The order of the low levels of two electrons on charges 3/2, 3/2, 1/2 and 3/2 (line, R = 1.5 bohr)

Two electrons move in the continuum around fixed point charges: X(1), X(2), X(3) and X(4) lie on a line in that order, with spacing R, where R = 1.5. In atomic units Ĥ = h₁ + h₂ + 1/r₁₂, with h = −∇²/2 − (3/2)/r_X(1) − (3/2)/r_X(2) − (1/2)/r_X(3) − (3/2)/r_X(4). Energies omit the Coulomb energy among the centres, 2·(3/4)/1.5 + (9/4)/1.5 + (3/4)/3 + (9/4)/3 + (9/4)/4.5 = 4. The point group is C∞v, of whose rotations about the z axis only multiples of 45° are used to sort the states. Levels are numbered 1¹Σ⁺, 2¹Σ⁺, … in each sector. How much of their order can be proved?

Bounds are rounded outwards (lower ones down, upper ones up). Gaps come from the printed numbers.

The states of h below −0.635 are counted by the eigenvalues above 1 of its Birman–Schwinger kernel. Expanding that in 1540 Sturmians, with a bound on the rest, shows that eigenvalue number 26 is at most 0.983, so there are only 25: 9×σ + 5×π + 2×δ + φ. Gaussian orbitals |i⟩ approximate those, and δ + 5×σ + 3×π more allow for correlation. Bounds on their residuals prove h ≥ Σ eᵢ|i⟩⟨i| − 0.635(1 − P), where P projects on all 38. These are the main ones used below, with their radius about the centre of charge, their mean inverse distance from each kind of centre (which shows where they sit) and their e:

orbital | √⟨r²⟩ | ⟨1/r_X(1)⟩ | ⟨1/r_X(2)⟩ | ⟨1/r_X(3)⟩ | ⟨1/r_X(4)⟩ | e
1σ | 1.48 | 0.96 | 1.40 | 0.58 | 0.31 | −3.0395
2σ | 2.18 | 0.56 | 0.50 | 0.79 | 1.04 | −2.4057
3σ | 2.24 | 0.95 | 0.79 | 0.54 | 0.73 | −2.1586
1π | 2.18 | 0.48 | 0.61 | 0.48 | 0.32 | −1.5678
4σ | 2.4 | 0.44 | 0.69 | 0.69 | 0.63 | −1.4356

Without repulsion a configuration has its bare energy, the sum of its e. A state with an electron outside P is only known to lie above −3.0395 − 0.635 = −3.6745, a ceiling on every bound from these orbitals. Bazley's projection restores part of the repulsion: by Cauchy–Schwarz, 1/r₁₂ is at least the operator that is (Q r₁₂ Q)⁻¹ on a set Q of configurations and 0 elsewhere, so that replacement lowers every level. Here Q holds all 1444 products, and the true Ĥ in the same space gives upper bounds (32 s). Each gap is relative to the level's distance below the one-electron ion at −3.038.

level | leading configuration (uncertified) | its bare energy | lower | upper | gap
1¹Σ⁺ | (1σ)² 85% | −3.0395 − 3.0395 = −6.0790 | −5.302 | −5.268 | 1.5%
1³Σ⁺ | 1σ 2σ 92% | −3.0395 − 2.4057 = −5.4452 | −5.089 | −5.084 | 0.24%
2¹Σ⁺ | 1σ 2σ 74% | −3.0395 − 2.4057 = −5.4452 | −5.028 | −5.014 | 0.71%
2³Σ⁺ | 1σ 3σ 91% | −3.0395 − 2.1586 = −5.1981 | −4.713 | −4.702 | 0.66%
3¹Σ⁺ | 1σ 3σ 57% | −3.0395 − 2.1586 = −5.1981 | −4.478 | −4.434 | 3.2%
4¹Σ⁺ | (2σ)² 56% | −2.4057 − 2.4057 = −4.8114 | −4.322 | −4.304 | 1.4%
3³Σ⁺ | 2σ 3σ 97% | −2.4057 − 2.1586 = −4.5643 | −4.250 | −4.243 | 0.58%
1³Π | 1σ 1π 92% | −3.0395 − 1.5678 = −4.6073 | −4.158 | −4.150 | 0.72%
1¹Π | 1σ 1π 80% | −3.0395 − 1.5678 = −4.6073 | −4.112 | −4.099 | 1.2%
4³Σ⁺ | 1σ 4σ 94% | −3.0395 − 1.4356 = −4.4751 | −4.063 | −4.050 | 1.3%
5¹Σ⁺ | 1σ 4σ 68% | −3.0395 − 1.4356 = −4.4751 | −3.984 | −3.943 | 4.5%

The same calculation puts every other level at −3.913 or above, so exactly 5·1 + 1·2 + 4·3 + 1·6 = 25 states lie lower, counting each level's spin and spatial degeneracy. The proved order is 1¹Σ⁺ < 1³Σ⁺ < 2¹Σ⁺ < 2³Σ⁺ < 3¹Σ⁺ < 4¹Σ⁺ < 3³Σ⁺ < 1³Π < 1¹Π < 4³Σ⁺ < 5¹Σ⁺. Repulsion puts 3³Σ⁺ below 1¹Π, although 2σ 3σ starts 0.0430 above 1σ 1π.

Separate Temple–Lehmann bounds with correlated Gaussians narrow 1¹Σ⁺ to [−5.272379, −5.272025], 1³Σ⁺ to [−5.085109, −5.084948] and 1³Π to [−4.152649, −4.151729].

Where one configuration makes up at least half of both a triplet and a singlet of the same symmetry, the best of these enclosures test Hund's rule. The means are those of the pure configuration in each spin:

configuration | levels | ⟨r₁₂⟩ | ⟨1/r₁₂⟩ | singlet − triplet | lower level
1σ 2σ | 1³Σ⁺, 2¹Σ⁺ | 2.94, 2.56 | 0.399, 0.551 | [0.056948, 0.071109] | triplet
1σ 3σ | 2³Σ⁺, 3¹Σ⁺ | 2.47, 2.10 | 0.489, 0.793 | [0.224, 0.279] | triplet
1σ 1π | 1³Π, 1¹Π | 2.38, 2.13 | 0.496, 0.610 | [0.039729, 0.053649] | triplet
1σ 4σ | 4³Σ⁺, 5¹Σ⁺ | 2.73, 2.65 | 0.445, 0.587 | [0.066, 0.120] | triplet